Intermediate Hamiltonians for a potential that changes its power

In the continuum in three dimensions, H = −∇² + V(r) (ħ = 1, mass ½), with V(r) = 0.5r⁴/(1 + r²). Bound the lowest level E with ℓ = 0 and with ℓ = 1, by splitting off a solvable harmonic Hamiltonian H₀ and projecting the rest on N functions. Errors, in brackets, are relative to the kinetic energy.

Bounds are rounded outwards (lower ones down, upper ones up). Errors come from the printed numbers.

Write H = H₀ + W with W > 0. By Cauchy–Schwarz, W ≥ Σ|i⟩(B⁻¹)ᵢⱼ⟨j| for any N functions, where Bᵢⱼ = ⟨i|1/W|j⟩. Bazley takes H₀'s lowest eigenstates, so the levels are bounded below by those of an N×N matrix, but capped at the first level of H₀ that is left out. Ritz's upper bound uses ⟨i|W|j⟩ in place of B⁻¹. Integrals and eigenvalues are enclosed in interval arithmetic, and errors are measured from the middle of a validated node count's interval. The tables give that matrix's lowest eigenvalue, the cap, and the resulting bounds.

For ℓ = 0, 1.82463175 < E < 1.82463176, with a kinetic energy near 1.01, and the next level is between 4.598883 and 4.598885, with a kinetic energy near 2.44. The base potential 0.49r² − 0.37 leaves W = 0.01(37 − 12r² + r⁴)/(1 + r²). H₀'s levels begin 1.73, 4.53 and 7.33, and its first two reduced radial functions are r e^(−7r²/20) and (1 − 7r²/15)r e^(−7r²/20). In the first, ⟨1/W⟩ ≈ 57.8530, whose inverse 0.0172852 replaces ⟨W⟩ ≈ 0.0965831. For N = 2, with normalized functions, B ≈ [[57.85304, −88.71746], [−88.71746, 193.7648]] and B⁻¹ ≈ [[0.0580291, 0.0265693], [0.0265693, 0.0173260]].
N | matrix's lowest | cap | lower | Ritz | lower, next level
1 | 1.7473 | 4.53 | 1.747 (7.7%) | 1.8266 (0.19%) | 4.530 (2.8%)
2 | 1.7878 | 7.33 | 1.787 (3.7%) | 1.82505 (0.041%) | 4.547 (2.1%)
3 | 1.8127 | 10.13 | 1.812 (1.3%) | 1.82474 (0.011%) | 4.556 (1.8%)
4 | 1.82000 | 12.93 | 1.8200 (0.46%) | 1.824664 (0.0032%) | 4.582 (0.69%)
6 | 1.823663 | 18.53 | 1.82366 (0.096%) | 1.8246367 (0.00049%) | 4.5954 (0.14%)

Lowering the base to 0.49r² − 4.6 makes W more nearly constant, but lowers the caps. In its lowest state, ⟨1/W⟩ ≈ 0.2312169, whose inverse 4.324943 replaces ⟨W⟩ ≈ 4.32658. For N = 2, with normalized functions, B ≈ [[0.23121693, −0.0034622272], [−0.0034622272, 0.23275350]] and B⁻¹ ≈ [[4.325906, 0.06434821], [0.06434821, 4.297348]].
N | matrix's lowest | cap | lower | Ritz | lower, next level
1 | 1.824943 | 0.3 | 0.30 (151%) | 1.8266 (0.19%) | 0.30 (176%)
2 | 1.824413 | 3.1 | 1.82441 (0.022%) | 1.82505 (0.041%) | 3.10 (61%)
3 | 1.824505 | 5.9 | 1.82450 (0.013%) | 1.82474 (0.011%) | 4.59858 (0.012%)
4 | 1.8245688 | 8.7 | 1.824568 (0.0063%) | 1.824664 (0.0032%) | 4.59869 (0.0080%)
6 | 1.8246151 | 14.3 | 1.824615 (0.0017%) | 1.8246367 (0.00049%) | 4.598828 (0.0023%)
The cap sets the lower bound on E at N = 1.
The lowered base gives the better lower bound on E at N = 2, 3, 4 and 6.

For ℓ = 1, 3.17267541 < E < 3.17267542, with a kinetic energy near 1.72, and the next level is between 5.979781 and 5.979783, with a kinetic energy near 3.15. With the base 0.49r² − 0.37, H₀'s levels begin 3.13, 5.93 and 8.73, and its first two reduced radial functions are r²e^(−7r²/20) and (1 − 7r²/25)r²e^(−7r²/20). In the first, ⟨1/W⟩ ≈ 130.29054, whose inverse 0.00767515 replaces ⟨W⟩ ≈ 0.0433089. For N = 2, with normalized functions, B ≈ [[130.2905, −108.8649], [−108.8649, 147.5447]] and B⁻¹ ≈ [[0.0200139, 0.0147671], [0.0147671, 0.0176734]].
N | matrix's lowest | cap | lower | Ritz | lower, next level
1 | 3.1377 | 5.93 | 3.137 (2.1%) | 3.17331 (0.037%) | 5.930 (1.6%)
2 | 3.1499 | 8.73 | 3.149 (1.4%) | 3.17289 (0.012%) | 5.947 (1.0%)
3 | 3.16554 | 11.53 | 3.1655 (0.42%) | 3.172727 (0.0030%) | 5.949 (0.98%)
4 | 3.16997 | 14.33 | 3.1699 (0.16%) | 3.172692 (0.00096%) | 5.967 (0.41%)
6 | 3.172126 | 19.93 | 3.17212 (0.032%) | 3.1726780 (0.00015%) | 5.9773 (0.079%)

Lowering the base to 0.49r² − 4.6 makes W more nearly constant, but lowers the caps. In its lowest state, ⟨1/W⟩ ≈ 0.23404383, whose inverse 4.272704 replaces ⟨W⟩ ≈ 4.27331. For N = 2, with normalized functions, B ≈ [[0.2340438, −0.001865755], [−0.001865755, 0.2337013]] and B⁻¹ ≈ [[4.272976, 0.03411332], [0.03411332, 4.279239]].
N | matrix's lowest | cap | lower | Ritz | lower, next level
1 | 3.1727040 | 1.7 | 1.70 (86%) | 3.17331 (0.037%) | 1.70 (136%)
2 | 3.172561 | 4.5 | 3.17256 (0.0067%) | 3.17289 (0.012%) | 4.50 (47%)
3 | 3.1726093 | 7.3 | 3.172609 (0.0039%) | 3.172727 (0.0030%) | 5.97958 (0.0064%)
4 | 3.1726425 | 10.1 | 3.172642 (0.0019%) | 3.172692 (0.00096%) | 5.97965 (0.0042%)
6 | 3.17266670 | 15.7 | 3.1726667 (0.00051%) | 3.1726780 (0.00015%) | 5.979746 (0.0011%)
The cap sets the lower bound on E at N = 1.
The lowered base gives the better lower bound on E at N = 2, 3, 4 and 6.